Weighted Anderson clusters for the spin-1 Heisenberg J₁–J₄ chain

Each site n ∈ ℤ has a spin Sₙ of length 1 (ħ = 1), and

H = Σₙ [Sₙ·Sₙ₊₁ + Sₙ·Sₙ₊₄].

Bound the ground-state energy per site, e, by sharing each coupling among its copies in a finite cluster, equally and then optimally.

Gaps come from the printed, rounded bounds.

If the translates of K add up to H, then e is at least K's lowest level. All bounds are verified and rounded outwards. On S₁…S₅, equal shares give

K = (1/4) (S₁·S₂ + S₂·S₃ + S₃·S₄ + S₄·S₅) + S₁·S₅.

The lowest sectors of K begin at −2.778 for total spin 0 (6 multiplets), −2.8054 for 1 (15), −2.317 for 2 (15) and −1.591 for 3 (10). So e ≥ −2.806.

The lowest multiplet has ⟨S₁·S₂⟩ = −0.21, ⟨S₂·S₃⟩ = −1.48, ⟨S₃·S₄⟩ = −1.48 and ⟨S₄·S₅⟩ = −0.21. To first order, moving part of a positive coupling to a copy with a higher mean raises the level. Optimizing and rounding gives

K = 0.3 S₁·S₂ + 0.2 S₂·S₃ + 0.2 S₃·S₄ + 0.3 S₄·S₅ + S₁·S₅.

The lowest sectors of K begin at −2.7723 for total spin 0, −2.682 for 1, −2.295 for 2 and −1.720 for 3. So e ≥ −2.773. This cluster's −2.772 in the table below uses the shares before rounding.

Matrix-product states of bond dimension χ give e ≤ −1.707 (χ = 2), −1.828 (χ = 4), −1.940 (χ = 8), −2.020 (χ = 16), −2.050 (χ = 32) and −2.065 (χ = 48). The table has each cluster's lower bound with equal shares, that level's total spin, and the bound with optimized shares. A gap is the distance to −2.065 as a fraction of |e| ≈ 2.065.

cluster | states | equal shares | total spin | gap | optimized | gap | time
S₁…S₅ | 243 | −2.806 | 1 | 36% | −2.772 | 34% | 0.07 s
S₁…S₆ | 729 | −2.672 | 0 | 29% | −2.548 | 23% | 0.07 s
S₁…S₇ | 2187 | −2.521 | 1 | 22% | −2.513 | 22% | 0.2 s
S₁…S₈ | 6561 | −2.551 | 0 | 24% | −2.507 | 21% | 0.7 s
S₁…S₉ | 19683 | −2.381 | 1 | 15% | −2.290 | 11% | 1 s

So −2.290 ≤ e ≤ −2.065. The lower bound comes from the row S₁…S₉, by a separate certificate that is not printed. On S₁…S₆ optimizing gains 0.124. With the rest kept equal, reweighting Sₙ·Sₙ₊₁ alone recovers over 99.9% of the unrounded gain; Sₙ·Sₙ₊₄ alone, under 0.1%.

On S₁…S₉, the rounded shares below, listed from left to right, prove e ≥ −2.295. This cluster's −2.290 in the table above uses the shares before rounding. At the optimum, some state of the lowest level gives all copies of a term one mean. The means are uncertified.

term | copies' means at equal shares | new shares | common mean at the optimum | trial state
Sₙ·Sₙ₊₁ | −1.03, −0.89, −0.88, −0.74, −0.74, −0.88, −0.89, −1.03 | 0.05, 0.11, 0.08, 0.26, 0.26, 0.08, 0.11, 0.05 | −0.929 | −0.909
Sₙ·Sₙ₊₄ | −1.35, −1.58, −1.62, −1.58, −1.35 | 0.39, 0.06, 0.1, 0.06, 0.39 | −1.361 | −1.156

Periodic rings have the uncertified energies per site −1.4448 for 9 sites (above [−2.290, −2.065]) and −2.1139 for 10 (inside).

With coupling J on Sₙ·Sₙ₊₄, the cluster S₁…S₅ has these rounded best shares. The upper bounds use χ ≤ 16.

J | equal-share bound | shares of Sₙ·Sₙ₊₁ | e ≥ | e ≤
0.25 | −1.633 | 0.25, 0.25, 0.25, 0.25 | −1.633 | −1.377
0.5 | −1.978 | 0.2, 0.3, 0.3, 0.2 | −1.975 | −1.513
1.5 | −3.792 | 0.4, 0.1, 0.1, 0.4 | −3.631 | −2.609
2 | −4.784 | 0.4, 0.1, 0.1, 0.4 | −4.534 | −3.212